The transverse-field Ising model on a triangular prism with all its sides capped, at Γ = 1

With Pauli matrices on 9 sites, H = C − Γ Σ Xᵢ and C = Σ J ZᵢZⱼ over 21 bonds:
J = 2 on 1–7, 1–9, 2–7, 2–8, 3–8, 3–9, 4–7, 4–9, 5–7, 5–8, 6–8, 6–9
J = 1 on 1–2, 1–3, 1–4, 2–3, 2–5, 3–6, 4–5, 4–6, 5–6
Bound the lowest energy E₀.

Bounds are rounded outwards (lower ones down, upper ones up), and the values g(b) are rounded down before they are summed. Errors come from the printed bounds.

C is least, −15, in 2 configurations, such as {1…6} down, which frustrates 1–2, 1–3, 1–4, 2–3, 2–5, 3–6, 4–5, 4–6, 5–6. So −15 − 9×1 = −24 ≤ E₀ ≤ −15. Give each site half of its bonds' energy, of size at most ½Σ|J|. Xᵢ anticommutes with that, so E₀ ≥ −6×√(1² + 3.5²) − 3×√(1² + 4²) ≥ −34.210. That ignores frustration. Sharing out only 0.15C, and bounding the rest by C's minimum, E₀ ≥ −0.85×15 − 6×√(1² + 0.525²) − 3×√(1² + 0.6²) ≥ −23.026.

No off-diagonal element is positive, so E₀ ≥ min Hψ/ψ over configurations, for any ψ > 0 (Barta). Take ψ = r^(C/2) with r = 0.786. If flipping site i raises C by 2bᵢ, then Hψ/ψ = Σ g(bᵢ) with g(b) = −b/2 − 0.786ᵇ, which is at least −4.146 at b = 8, −3.686 at 7, −2.8 at 5, −2.382 at 4, −1.986 at 3, −1.286 at 1, −1 at 0, −0.773 at −1, −0.56 at −3, −0.621 at −4, −0.834 at −5, −1.896 at −7, −2.865 at −8. The worst configuration at each value of C:
C | configurations | down spins of the worst | Hψ/ψ
−15 | 2 | {1…6} | 3g(8) + 6g(1) ≥ −20.154
−13 | 12 | {1…5} | g(8) + 2g(4) + 3g(3) + 2g(1) + g(−1) ≥ −18.213
−11 | 24 | {1,3,4,5} | 2g(5) + 2g(4) + 2g(3) + g(0) + 2g(−1) ≥ −16.882
−9 | 24 | {1,3,6,7} | g(5) + 2g(4) + g(3) + 3g(1) + g(0) + g(−1) ≥ −15.181
−7 | 48 | {1,2,4,5} | g(8) + 4g(3) + 2g(0) + 2g(−3) ≥ −15.21
−5 | 72 | {1,2,3,4,6,7} | g(8) + g(4) + 2g(3) + g(1) + 2g(−1) + g(−3) + g(−4) ≥ −14.513
−3 | 48 | {3,4,7} | g(7) + g(4) + g(3) + g(1) + g(0) + 2g(−1) + g(−3) + g(−4) ≥ −13.067
−1 | 48 | {1,2,4} | 2g(5) + g(4) + g(3) + g(0) + 2g(−3) + g(−4) + g(−5) ≥ −13.543
1 | 54 | {1…7} | 2g(8) + 2g(1) + 4g(−3) + g(−8) ≥ −15.969
3 | 40 | {1…5,7} | 2g(4) + g(3) + 3g(−1) + 2g(−3) + g(−8) ≥ −13.054
5 | 24 | {2,4} | 2g(7) + g(0) + 2g(−3) + 2g(−4) + 2g(−5) ≥ −12.402
7 | 24 | {1,2,4,7} | 3g(1) + g(0) + g(−1) + g(−3) + 2g(−4) + g(−5) ≥ −8.267
9 | 48 | {1,4} | 2g(5) + 2g(0) + 4g(−5) + g(−8) ≥ −13.801
11 | 24 | {1,7} | g(4) + g(3) + 2g(−1) + g(−3) + g(−4) + g(−5) + g(−7) + g(−8) ≥ −12.69
17 | 6 | {7} | g(8) + 4g(−3) + 2g(−7) + 2g(−8) ≥ −15.908
19 | 12 | {1} | g(7) + 2g(−4) + 3g(−5) + 2g(−7) + g(−8) ≥ −14.087
33 | 2 | {} | 6g(−7) + 3g(−8) ≥ −19.971
So Barta's bound is E₀ ≥ −20.154.

The eigenvector certifies −17.45061 ≤ E₀ ≤ −17.45060. It has mean X ≈ 0.47, and weight ≈ 0.47 on the 2 minima of C. Optimized Barta and Rayleigh bounds, with sizes counted after symmetry, and errors from that upper end relative to the 2.4506 that it gains below −15:
  log ψ ∝ C (1 parameter): −20.150 (110%) and −16.835 (25%)
  a weight per bond (3 parameters): −18.214 (31%) and −17.134 (13%)
  + ZᵢZⱼ at distance 2 (6 parameters): −17.778 (13%) and −17.384 (2.7%)
  + any function of each bᵢ (13 parameters): −17.469 (0.75%) and −17.4469 (0.15%)
Minimizing ⟨H⟩ subject only to ⟨O†O⟩ ≥ 0 needs no enumeration. It gives −18.182 (30%; 20 moments) with O spanned by 1 and single Paulis, −18.125 (28%; 48 moments) with bond ZZ too and −17.473 (0.91%; 306 moments, 0.6 s) with all bond strings.

The two simple lower bounds at other fields, each retuned, with wC shared out among the sites and the rest bounded by C's minimum:
Γ | w | anticommutation ≥ | r | Barta ≥ | E₀ ≤
0.25 | 0.05 | −17.05 | 0.66 | −16.02 | −15.19
3 | 0.4 | −39.07 | 0.8833 | −34.24 | −30.59
10 | 1 | −95.88 | 0.9551 | −93.09 | −91.27